Weighted clusters for the spin-1/2 Heisenberg model in a field on the rhombus-decorated trellis lattice, J = (1, 1, 1), h = 2.5

Spins 1/2 sit on the infinite trellis lattice with every bond replaced by two paths of two bonds. Its 2D cell has twelve sites (A1, A2, B1 to B4, C1 to C4, D1, D2), and B1(1,0) is B1 shifted by (1,0) cells. Each cell's 20 bonds form three symmetry classes:
class 1, J₁ = 1: A1–B1, A1–B1(1,0), A1–B2, A1–B2(−1,0), A2–B3, A2–B3(1,0), A2–B4, A2–B4(1,0) (making one-dimensional strands)
class 2, J₂ = 1: A1–C1, A1–C2, A1–C3, A1–C4(1,0), A2–C1(−1,0), A2–C2, A2–C3, A2–C4 (making one-dimensional strands)
class 3, J₃ = 1: A1–D1(0,1), A1–D2(0,1), A2–D1, A2–D2 (making squares)
H = Σ J Sᵢ·Sⱼ − h Σ Sᶻᵢ counts each bond once, with h = 2.5 and ħ = 1. Bound the ground-state energy per site, e.

Bounds are rounded outwards (lower ones down, upper ones up), and the levels in the term-by-term sum down. Gaps and percentages come from the printed numbers.

Let c₁, c₂, c₃ be the means of ⟨S·S⟩ over each class and m(A), m(B), m(C), m(D) those of ⟨Sᶻ⟩ over each letter's sites. Then e = (2/3)c₁ + (2/3)c₂ + (1/3)c₃ − (5/12)m(A) − (5/6)m(B) − (5/6)m(C) − (5/12)m(D). Let each bond take the field 0.25 |J| from an A site, 1.25 |J| from a B site, 1.25 |J| from a C site and 1.25 |J| from a D site. One bond splits by its total Sᶻ, with levels −0.25 ± √0.5, −0.5, 1. Term by term, e ≥ −(5/3) × 0.9572 > −1.5954.

Any state bounds e from above. These repeat a unit along the given cell vectors, perhaps with commuting or disjoint gates on top, so that interval arithmetic can evaluate them on the infinite lattice.
optimized unit | repeated by | e ≤
twelve unentangled spins | (1,0) (0,1) | −1.25 + 10⁻⁶
twelve spins with 20 commuting gates exp(−iθSᶻSᶻ), one a bond, in local axes | (1,0) (0,1) | −1.3233
two 12-site clusters | (1,0) (1,−2) | −1.2977
two 12-site clusters joined by four 4-site gates | (1,0) (1,−2) | −1.3199

For Anderson's cluster bound, spread one cell's total couplings, 8 for c₁, 8 for c₂, 4 for c₃, −5 for m(A), −10 for m(B), −10 for m(C) and −5 for m(D), over the matching terms in a cluster, to make an operator W. Averaged over its symmetry copies, ⟨W⟩ = 12e in the ground state, so e ≥ λ/12 for its lowest eigenvalue λ. The weights can be tuned, and other terms added with weights that cancel over equivalent places, since neither changes that average. These are six of 50 clusters tried with tuned weights, each the best trade-off of bound and simplicity in its size range, except V, picked as a weaker contrast:
I, a class-3 bond with four of its ten neighbours: A1, D1(0,1), B2, B2(−1,0), C3, C4(1,0)
II, a hexagon with two of its 21 neighbours: A1, B1, A1(−1,0), C1(−1,0), A2, C2, D2(0,1), D2(−1,1)
III, a class-2 bond with eight of its ten neighbours: A1, C1, C4(1,0), A2(1,0), B1(1,0), C2, B1, B2, D2(0,1), D1(0,1)
IV, a class-2 bond with nine of its ten neighbours: A1, C1, C4(1,0), A2(1,0), B1(1,0), C2, B1, B2, D2(0,1), B2(−1,0), D1(0,1)
V, a class-2 square with eight of its 16 neighbours: A1, C2, A2, C3, B1, B2(−1,0), B3(1,0), B4(1,0), D1, D2, D1(0,1), D2(0,1)
VI, a class-1 bond with its ten neighbours and two further sites: A1, B1, B2(−1,0), A1(−1,0), C2, D2(0,1), C1, C3, B1(1,0), D1(0,1), C4(1,0), B2, A2(0,1), A2(1,0)

The table has certified lower bounds on e, with the number of free weights in brackets. The gap is from a row's best bound to the best trial state's energy, relative to that energy's magnitude, 1.3233.
cluster | sites | bonds by class | equal weights | tuned weights | added pair terms | added three-site terms | gap | seconds
I | 6 | 2+2+1 | −1.4167 | none free | none free | none free | 7.1% | 0.1
II | 8 | 2+4+2 | −1.3893 | −1.3856 (2) | −1.3856 (4) | −1.3856 (5) | 4.7% | 0.4
III | 10 | 3+5+2 | −1.4126 | −1.3606 (13) | −1.3606 (57) | not run | 2.8% | 0.5
IV | 11 | 4+5+2 | −1.4034 | −1.3511 (15) | −1.3511 (79) | not run | 2.1% | 0.9
V | 12 | 4+4+4 | −1.3822 | none free | none free | none free | 4.5% | 0.4
VI | 14 | 6+6+4 | −1.3687 | −1.3302 (10) | −1.3294 (46) | not run | 0.46% | 16
On VI, tuned weights close 85% of the gap from −1.3687 and added pair terms 1.8%. The 11 sites of IV beat the 12 of V by 0.0311.

Number the sites of VI from 1 to 14. Each row's terms share its weight evenly.
for | terms | equal weight | mean in a ground state of that W | tuned weight
c₁ | 1–2, 1–3 | 8/3 | −0.279 | 3.99
c₁ | 1–9, 1–12 | 8/3 | −0.305 | 1.99
c₁ | 2–4, 3–4 | 8/3 | −0.437 | 2.02
c₂ | 1–5, 1–8 | 8/3 | −0.305 | 1.99
c₂ | 1–7, 1–11 | 8/3 | −0.279 | 3.99
c₂ | 7–14, 11–14 | 8/3 | −0.437 | 2.02
c₃ | 1–6, 1–10 | 2 | −0.287 | 2.95
c₃ | 6–13, 10–13 | 2 | 0.244 | 1.05
m(A) | 1 | −1.25 | −0.427 | −2.32
m(A) | 4 | −1.25 | −0.393 | −1.07
m(A) | 13 | −1.25 | 0.498 | −0.54
m(A) | 14 | −1.25 | −0.393 | −1.07
m(B) | 2, 3 | −5 | 0.440 | −9.93
m(B) | 9, 12 | −5 | 0.492 | −0.07
m(C) | 5, 8 | −5 | 0.492 | −0.07
m(C) | 7, 11 | −5 | 0.440 | −9.93
m(D) | 6, 10 | −5 | 0.494 | −5
Equal weights let m(A) be −0.427 on site 1 but 0.498 on the equivalent site 13. Tuning gives these two terms the weights −2.3 and −0.54, and both means become −0.409 in a mixture of the tuned W's lowest states. For total Sᶻ = 1, 2, 3, 4, 5, W's lowest levels are −15.2684, −15.6444, −15.9621, −15.9600, −15.9364, and no other sector goes below the least of them. With these rounded weights, interval Cholesky factorization proves W ≥ −15.9622, so e ≥ −1.3302.

That optimum still tells apart operators that the lattice makes equivalent. Added terms equalize the set below, the best of up to four tried, using one of the 36 further free weights.
added terms | mean beforehand | weight
SˣSˣ + SʸSʸ on 2–11, 3–7 | 0.011 | −1.32
SˣSˣ + SʸSʸ on 5–12, 8–9 | 0.018 | 1.32
The 17 earlier weights are now 3.9, 2.04, 2.06, 2.04, 3.9, 2.06, 2.95, 1.05, −2.28, −1.09, −0.55, −1.08, −10.37, 0.37, 0.37, −10.37, −5. With this rounding, W ≥ −15.9541, so e ≥ −1.3296, a gain of 0.0006. The table's −1.3294 comes from a separate certificate, with all 46 free weights tuned to seven decimals.

The best lower bound is the table's entry for VI with added pair terms, whose certificate isn't printed. So −1.3294 ≤ e ≤ −1.3233, which is 0.0733 to 0.0794 below the unentangled state's −1.25.
uncertified mean | optimum of cluster VI | best trial state | difference × coefficient in e
c₁ | −0.2984 | −0.2950 | 0.0023
c₂ | −0.2984 | −0.2950 | 0.0023
c₃ | −0.2951 | −0.2950 | 0.00003
m(A) | −0.4110 | −0.4323 | 0.0089
m(B) | 0.4819 | 0.4857 | −0.0032
m(C) | 0.4819 | 0.4857 | −0.0032
m(D) | 0.4828 | 0.4857 | −0.0012
The last column adds up to 0.0059, which differs from cluster VI's gap of 0.0061 owing to rounding.

Retuning cluster IV, without added terms, at other values of h gives these bounds, beside some of its uncertified means:
h | e ≥ | m(A) | m(B) | m(C) | m(D)
1 | −0.8448 | −0.39 | 0.49 | 0.47 | 0.49
1.5 | −1.0131 | −0.39 | 0.49 | 0.47 | 0.49
2 | −1.1819 | −0.38 | 0.49 | 0.48 | 0.49
3 | −1.5209 | −0.37 | 0.48 | 0.48 | 0.48
3.5 | −1.6912 | −0.36 | 0.48 | 0.48 | 0.48
4.5 | −2.0339 | −0.33 | 0.48 | 0.48 | 0.48
Used as a trial state at another h, the original ground state has energy e + (−(1/6)m(A) − (1/3)m(B) − (1/3)m(C) − (1/6)m(D))(h − 2.5), which can't be below that row's bound. Since e ≤ −1.3233, h = 4.5 gives (1/6)m(A) + (1/3)m(B) + (1/3)m(C) + (1/6)m(D) ≤ (−2.0339 + 1.3233)/(−2) ≤ 0.356 and h = 1 gives (1/6)m(A) + (1/3)m(B) + (1/3)m(C) + (1/6)m(D) ≥ (−0.8448 + 1.3233)/1.5 ≥ 0.319.